Finite-size gap criteria for a 5-state chain with a matrix-product ground state

On an infinite chain with the states |0⟩, |1⟩, |2⟩, |3⟩, |4⟩, Ω has amplitudes ⋯A(s₁)A(s₂)⋯, where
A(0) = [[0,1,0], [−1,0,−1], [0,−1,0]]
A(1) = [[0,0,1], [0,1,0], [1,0,0]]
A(2) = [[0,0,0], [0,0,1], [0,0,0]]
A(3) = [[0,0,1], [0,−1,0], [−1,0,0]]
A(4) = [[0,0,1], [0,0,0], [0,0,−1]]
In H = Σhᵢ, each h projects 2 adjacent sites on the kernel of their density matrix in Ω. Bound the bulk gap Δ.

All bounds are rounded outwards (lower ones down, upper ones up). The percentage width comes from the printed bounds.

The entries of A(s₁)A(s₂) give the 2-site states that occur in Ω:
(1,1): −|00⟩ + |11⟩ − |13⟩ + |31⟩ − |33⟩ + |41⟩ − |43⟩
(1,2): |01⟩ − |03⟩ − |10⟩ − |30⟩ − |40⟩
(1,3): −|00⟩ + |02⟩ − |14⟩ − |34⟩ − |44⟩
(2,1): −|01⟩ + |03⟩ − |10⟩ + |21⟩ − |23⟩ + |30⟩
(2,2): |11⟩ − |13⟩ − |20⟩ − |31⟩ + |33⟩
(2,3): −|01⟩ − |03⟩ − |10⟩ + |12⟩ − |24⟩ + |30⟩ − |32⟩
(3,1): |00⟩ − |41⟩ + |43⟩
(3,2): −|01⟩ + |03⟩ + |10⟩ − |30⟩ + |40⟩
(3,3): |00⟩ − |02⟩ + |11⟩ + |13⟩ + |14⟩ − |31⟩ − |33⟩ − |34⟩ + |44⟩
They span 9 of 25 dimensions. Products of length 2 span all 3×3 matrices and 3 sites have exactly 9 zero-energy states. So on any longer stretch those differ only by their end indices, and Ω is the infinite chain's only one. The range of h is the orthogonal complement, spanned by these orthogonal vectors (squared norms in brackets):
φ₁ = |04⟩ (1)
φ₂ = |22⟩ (1)
φ₃ = |42⟩ (1)
φ₄ = |02⟩ + |14⟩ (2); φ₅ = |41⟩ + |43⟩ (2); φ₆ = |11⟩ + |13⟩ + |31⟩ + |33⟩ (4); φ₇ = |02⟩ − |14⟩ + 2|44⟩ (6); φ₈ = 2|00⟩ − |11⟩ − |13⟩ + |31⟩ + |33⟩ − 2|34⟩ + |41⟩ − |43⟩ (14); φ₉ = |11⟩ − |13⟩ + 4|20⟩ − |31⟩ + |33⟩ (20); φ₁₀ = 24|00⟩ + 14|02⟩ + 9|11⟩ + 9|13⟩ − 14|14⟩ − 9|31⟩ − 9|33⟩ + 18|34⟩ + 12|41⟩ − 12|43⟩ − 14|44⟩ (2100)
φ₁₁ = |12⟩ + |24⟩ (2); φ₁₂ = |21⟩ + |23⟩ (2); φ₁₃ = |01⟩ + |03⟩ + |12⟩ − |24⟩ (4); φ₁₄ = |01⟩ − |03⟩ + |21⟩ − |23⟩ + 2|40⟩ (8); φ₁₅ = |01⟩ + |03⟩ − |12⟩ + |24⟩ − 4|32⟩ (20); φ₁₆ = 3|01⟩ + 13|03⟩ − 40|10⟩ − 8|12⟩ − 25|21⟩ + 25|23⟩ + 8|24⟩ + 8|32⟩ + 30|40⟩ (4120)

H² is H plus anticommutators, and only those of overlapping terms can be negative. Projectors obey {h₁,h₂} ≥ −c(h₁ + h₂), where c² is the largest eigenvalue x < 1 of h₁h₂. Its distinct blocks with such an x above 0:
On the 60 states connected to |000⟩ h₁ and h₂ have ranks 39 and 38; x = 0.857
On the 61 states connected to |001⟩ h₁ and h₂ have ranks 38 and 38; x = 0.860
So c ≤ 0.928: H² ≥ (1 − 2c)H has coefficient −0.856 and fails.

Finite-size criteria. Let εₘ be the least nonzero level of m consecutive terms. Here ε₃ ≥ 0.0739, so for weights wⱼ the translates of (Σwⱼhⱼ)² sum to at least ε₃(Σwⱼ)²H/3, by Cauchy–Schwarz. That sum counts the products of terms n apart with weight qₙ = Σwⱼwⱼ₊ₙ. Compared with q₁H², it lacks only products of commuting terms, which are ≥ 0, and h² = h bounds its excess.
Knabe's flat weights: w = (1, 1, 1), q = (3, 2, 1), so 2H² + H ≥ (3²/3)·0.0739H, which is empty unless ε₃ > 1/3.
Gosset and Mozgunov's j(m + 1 − j): w = (3, 4, 3), q = (34, 24, 9), so 24H² + 10H ≥ (10²/3)·0.0739H, which is empty unless ε₃ > 3/10.

The transfer map E(X) = ΣA(s)XA(s)ᵀ is [[0,0,1,0,3], [0,0,−1,0,−1], [1,1,2,1,2], [0,0,−1,0,−1], [2,0,1,0,1]] on X₁₁,X₁₃,X₂₂,X₃₁,X₃₃ and [[0,−1,−1,0], [−1,0,0,−1], [1,2,0,1], [2,1,1,0]] on X₁₂,X₂₁,X₂₃,X₃₂. From (x + 2)x(x − 4)(x² − 2)(x² + 2)(x² − x + 1) = 0 its top eigenvalue is λ = 4, with left eigenvector L = [[4,0,1], [0,4,0], [1,0,6]] and right R = [[2,0,−1], [0,2,0], [−1,0,2]]. The next in modulus is −2, so the correlation length is 1.44.

Upper bound. Superpose, with phases zˣ = e^(ikx), the states in which site x has B in place of A, where B(0) = 2e₂₁, B(1) = −4e₃₁ − e₃₃, B(2) = 0, B(3) = 4e₃₁, B(4) = 0 in matrix units eᵢⱼ. A term of H feels only the copies with B under it, and each φ with N ≠ 0 contributes:
φ | N = ⟨φ|BA + zAB⟩ | tr(N†LNR)/‖φ‖²
φ₁ | 2e₂₃ | 32
φ₄ | −3e₃₃ | 54
φ₅ | −ze₁₃ + ze₃₃ | 8
φ₆ | −2ze₁₃ | 8
φ₇ | 3e₃₃ | 18
φ₈ | −4ze₁₁ − ze₁₃ + 4e₂₂ + 4ze₃₁ + (8+z)e₃₃ | 552/7 − (80/7) cos k
φ₉ | −2e₃₁ | 12/5
φ₁₀ | −48ze₁₁ − 12ze₁₃ + 48e₂₂ + 48ze₃₁ + (−30+12z)e₃₃ | 4932/175 + (24/7) cos k
φ₁₂ | −ze₂₃ | 4
φ₁₃ | (4+z)e₂₃ | 34 + 16 cos k
φ₁₅ | (4+z)e₂₃ | 34/5 + (16/5) cos k
φ₁₆ | 80ze₂₁ + (32+28z)e₂₃ + 120e₃₂ | 27568/515 − (768/515) cos k
The sum 327.8 + (1000/103) cos k, over λ²tr(LR) = 416, is the energy per site: 0.7646 at k = π. Less their component −25/26 along Ω, copies 0,1,2,3 sites apart overlap by 1845/676, −0.850, 0.524, −0.282, and the Fourier sum of all overlaps is the squared norm per site, 2391/364. So Δ ≤ 0.117. The single mode Σₓe^(ikx)(Oₓ − ⟨O⟩)Ω with O = |3⟩⟨1| and k = π gives 0.390. Optimizing B on 1, 2, 3 sites (36, 180, 900 parameters, 6 s) gives Δ ≤ 0.104, 0.0866, 0.0850 at k = π.

The lower bounds from each length follow, but no length makes a finite-size criterion positive. A semidefinite program also finds a γ for which H² − γH splits into positive m-term pieces and positive distant products, so Δ ≥ γ.
m | largest matrix | εₘ ≥ | unknowns in the program | γ | seconds
2 | 61 | 0.0724 | 52 | fails (≈ −0.41) | 0.1
3 | 311 | 0.0739 | 3196 | 0.0472 | 16

So 0.0472 ≤ Δ ≤ 0.0850, a width of 44% of the upper bound.